Cutting a 10-site piece of the square lattice into fragments: lower bounds in the Hubbard model

The sites, with one orbital each, lie on a square grid:

 1   2
 3   4   5
     6   7   8
         9  10

The 12 nearest-neighbour bonds are 1–2, 3–4–5, 6–7–8, 9–10, 1–3, 2–4, 4–6, 5–7, 7–9 and 8–10. The Hamiltonian is H = −t Σ hᵢⱼ + Σ εᵢnᵢ + U Σ nᵢ↑nᵢ↓, where hᵢⱼ = Σσ (c†ᵢσ cⱼσ + h.c.) hops along a bond. Here t = 1 and U = 8, so energies are in units of t. The site energy εᵢ is −1 on sites 4 and 7, and 0 elsewhere.

We bound E₀, the lowest energy of this finite lattice model with 10 electrons, using interacting pieces of at most six sites.

Bounds are rounded outwards (lower ones down, upper ones up). Gaps and percentages come from the printed numbers.

From above, the best determinant found, with Sᶻ = 1, gives −4.901 and a Lanczos vector of spin 1 over 63,504 determinants gives E₀ ≤ −5.550, with a hopping energy of −6.46. For a lower bound, put xᵢ = nᵢ − 1 and qᵢ = xᵢ²/2. Since Σxᵢ = 0, the on-site terms equal 8Σqᵢ − x₄ − x₇ − 2, and any multiple μΣxᵢ can be subtracted. If H is cut into pieces, E₀ is at least the sum of their lowest eigenvalues, each taken over all electron numbers N and spins S (Anderson's bound).

Start with the squares. Each term is shared equally among those of the three pieces that contain it. Here μ = 1.2, which leaves a constant of −2. Like pieces share a row.

piece | how many | N, S | energy ≥
−(h₁₂ + h₁₃ + h₂₄ + h₃₄) + 8(q₁ + q₂ + q₃) + 4q₄ − 1.2(x₁ + x₂ + x₃) − 1.1x₄ | 2 | 4, 0 | −1.482
−(h₄₅ + h₄₆ + h₅₇ + h₆₇) + 4(q₄ + q₇) + 8(q₅ + q₆) − 1.1(x₄ + x₇) − 1.2(x₅ + x₆) | 1 | 4, 0 | −1.635

So E₀ ≥ −2 − 2×1.482 − 1.635 = −6.599.

The next table tunes the shares, then adds a free-electron piece that spans the whole graph (its minimum is −Σ|one-electron levels|), and then lets overlapping pieces trade terms Sᵢ·Sⱼ, xᵢxⱼ and longer hops that cancel in the sum. Each entry has its own tuned μ. A piece that lies inside a larger one is dropped.

pieces | how many | sites in each | equal | tuned | free piece | trades | gap/hopping energy | seconds
bonds | 12 | 2 | −13.314 | −13.242 | −10.838 | −10.838 | 82% | 0.2
stars (a site and its neighbours) | 10 | 3–5 | −8.276 | −6.774 | −6.774 | −6.536 | 15% | 1.4
connected triples | 20 | 3 | −9.160 | −7.910 | −7.907 | −7.882 | 36% | 1.2
squares | 3 | 4 | −6.598 | −6.598 | −6.598 | −6.598 | 16% | 0.4
connected sets of four | 27 | 4 | −8.731 | −6.459 | −6.459 | −6.209 | 10% | 2.5
bonds with all their neighbours | 4 | 6 | −6.400 | −5.764 | −5.764 | −5.678 | 2.0% | 11

For the bonds with all their neighbours, the three steps remove 75%, 0% and 10% of the equal shares' gap.

Here is a whole certificate on the bonds with all their neighbours, with the shares from the column “tuned” rounded. Here μ = −0.5, which leaves a constant of −2. Copies are images under the symmetries of H. A piece's slack is its mean in the symmetry-averaged trial state less its bound.

piece | copies | N, S | energy ≥ | slack
−(h₁₂ + h₁₃) − 0.85(h₂₄ + h₃₄) − 0.35(h₄₅ + h₄₆) + 8q₁ + 7.8(q₂ + q₃) + 5.7q₄ + 0.35(q₅ + q₆) + 0.5x₁ + 0.55(x₂ + x₃) − 0.2x₄ + 0.15(x₅ + x₆) | 2 | 6, 1 | −1.363 | 0.049
−0.15(h₂₄ + h₃₄) − 0.4(h₄₅ + h₄₆) − 0.25(h₅₇ + h₆₇) + 0.2(q₂ + q₃) + 2.3q₄ + 3.65(q₅ + q₆) − 0.05(x₂ + x₃ + x₇) − 0.25x₄ + 0.1(x₅ + x₆) | 2 | 6, 1 | −0.526 | 0.065

So E₀ ≥ −2 − 2×1.363 − 2×0.526 = −5.778. The slacks of all copies add up to 0.228, which is this certificate's gap, and 57% of that lies in the piece on {2, 3, 4, 5, 6, 7} and its image. The best entry in the table of all the cuts gives −5.678 ≤ E₀ ≤ −5.550.